The hyperfine ground state of a donor with 55 nuclei

A spin 1/2, S₁, has H = Σ A S₁·I (model values, MHz) with 1 × ²⁰⁹Bi (I = 9/2, A = 60), 2 × ²⁹Si (I = 1/2, A = 24), 4 × ²⁹Si (I = 1/2, A = 12), 12 × ²⁹Si (I = 1/2, A = 10), 12 × ²⁹Si (I = 1/2, A = 6) and 24 × ²⁹Si (I = 1/2, A = 1). Bound the lowest energy E₀.

Bounds are rounded outwards (lower ones down, upper ones up), term by term in the sums for δ. Errors come from the printed bounds.

E₀ is at least the sum of the minima of H's parts, and for spins a ≤ b a dot product lies between −a(b+1) and ab. Nucleus by nucleus, E₀ ≥ −60×(1/2)×(9/2 + 1) − 2×24×(1/2)×(1/2 + 1) − 4×12×(1/2)×(1/2 + 1) − 12×10×(1/2)×(1/2 + 1) − 12×6×(1/2)×(1/2 + 1) − 24×1×(1/2)×(1/2 + 1) = −399.

Call the groups' total spins S₂ to S₇. A star of bonds has no sign problem, so by Perron–Frobenius the ground state has each at its largest size, K = 9/2 for S₂, 2×1/2 = 1 for S₃, 4×1/2 = 2 for S₄, 12×1/2 = 6 for S₅, 12×1/2 = 6 for S₆ and 24×1/2 = 12 for S₇. Lieb–Mattis gives its total spin, S = |9/2 + 1 + 2 + 6 + 6 + 12 − 1/2| = 31. The collinear state gives E₀ ≤ −(1/2)×(60×9/2 + 24×1 + 12×2 + 10×6 + 6×6 + 1×12) = −213, and group by group E₀ ≥ −60×(1/2)×(9/2 + 1) − 24×(1/2)×(1 + 1) − 12×(1/2)×(2 + 1) − 10×(1/2)×(6 + 1) − 6×(1/2)×(6 + 1) − 1×(1/2)×(12 + 1) = −269.5.

Slice the couplings into nested layers, each with one coupling to a sum of spins S(…):
  36 S₁·S₂ ≥ −36×(1/2)×(9/2 + 1) = −99
  12 S₁·S(2,3) ≥ −12×(1/2)×(11/2 + 1) = −39
  2 S₁·S(2,3,4) ≥ −2×(1/2)×(15/2 + 1) = −8.5
  4 S₁·S(2,3,4,5) ≥ −4×(1/2)×(27/2 + 1) = −29
  5 S₁·S(2…6) ≥ −5×(1/2)×(39/2 + 1) = −51.25
  S₁·S(2…7) ≥ −1×(1/2)×(63/2 + 1) = −16.25
So E₀ ≥ −243.

For spin 1/2 and A > 0 the ground state has every group up and the central spin down, mixed with single flip-flops. Its energy is −ΣAK/2 − δ, where the secular equation reads δ = Σ A²K/(2ΣAK + 2δ − A). Here 2ΣAK = 852 and A²K = 60²×9/2 = 16200, 24²×1 = 576, 12²×2 = 288, 10²×6 = 600, 6²×6 = 216, 1²×12 = 12. The right side falls with δ, so upper and lower bounds alternate, starting from half the largest A:
  δ ≤ 30 gives δ ≥ 16200/852 + 576/888 + 288/900 + 600/902 + 216/906 + 12/911 ≥ 19.01 + 0.64 + 0.32 + 0.66 + 0.23 + 0.01 = 20.87
  δ ≥ 20.87 gives δ ≤ 16200/833.74 + 576/869.74 + 288/881.74 + 600/883.74 + 216/887.74 + 12/892.74 ≤ 19.44 + 0.67 + 0.33 + 0.68 + 0.25 + 0.02 = 21.39
  δ ≤ 21.39 gives δ ≥ 16200/834.78 + 576/870.78 + 288/882.78 + 600/884.78 + 216/888.78 + 12/893.78 ≥ 19.406 + 0.661 + 0.326 + 0.678 + 0.243 + 0.013 = 21.327
  δ ≥ 21.327 gives δ ≤ 16200/834.654 + 576/870.654 + 288/882.654 + 600/884.654 + 216/888.654 + 12/893.654 ≤ 19.41 + 0.662 + 0.327 + 0.679 + 0.244 + 0.014 = 21.336
So E₀ ≥ −(852/4 + 21.336) = −234.336, and E₀ ≤ −234.327.

From above, couple spins of sizes a and b to c (a ⊗ b → c), step by step. In a coupled state Sᵢ acts as gᵢS(X) (projection theorem), with g = 1 at first. Joining X to Y adds the energy G times the product S(X)·S(Y), where G = Σ A gᵢgⱼ over the bonds between them:
  Align S(2,3) to 11/2: g = 2/11 for spin 1 and 9/11 for spin 9/2.
  Align S(4,5,6,7) to 26: g = 1/13 for spin 2, 3/13 for spin 6 and 6/13 for spin 12.
  S₁ with S(2,3), 1/2 ⊗ 11/2 → 5: product (30 − 0.75 − 35.75)/2 = −3.25, G = 60×(9/11) + 24×(2/11) = 588/11, energy −1911/11; g scales by (0.75 − 3.25)/30 = −1/12 and 13/12.
  S(1,2,3) with S(4,5,6,7), 5 ⊗ 26 → 31: product (992 − 30 − 702)/2 = 130, G = 12×(−1/12)×(1/13) + 10×(−1/12)×(3/13) + 6×(−1/12)×(3/13) + 1×(−1/12)×(6/13) = −11/26, energy −55.
So E₀ ≤ −1911/11 − 55 = −2516/11, with S = 31.

Diagonalizing 7 states certifies −234.3316 ≤ E₀ ≤ −234.3315 MHz. Measured from the upper end, and relative to the 21.3315 that it gains below the collinear state, the errors are 772% for nuclei, 165% for groups, 41% for layers, 0.021% for δ's lower bound on E₀ and 26% for the coupled state. At total Sᶻ = 31, ⟨Sᶻ⟩ ≈ −0.452 for S₁, 4.456 for S₂, 0.999 for S₃, 1.999 for S₄, 5.999 for S₅, 5.999 for S₆ and 12.000 for S₇.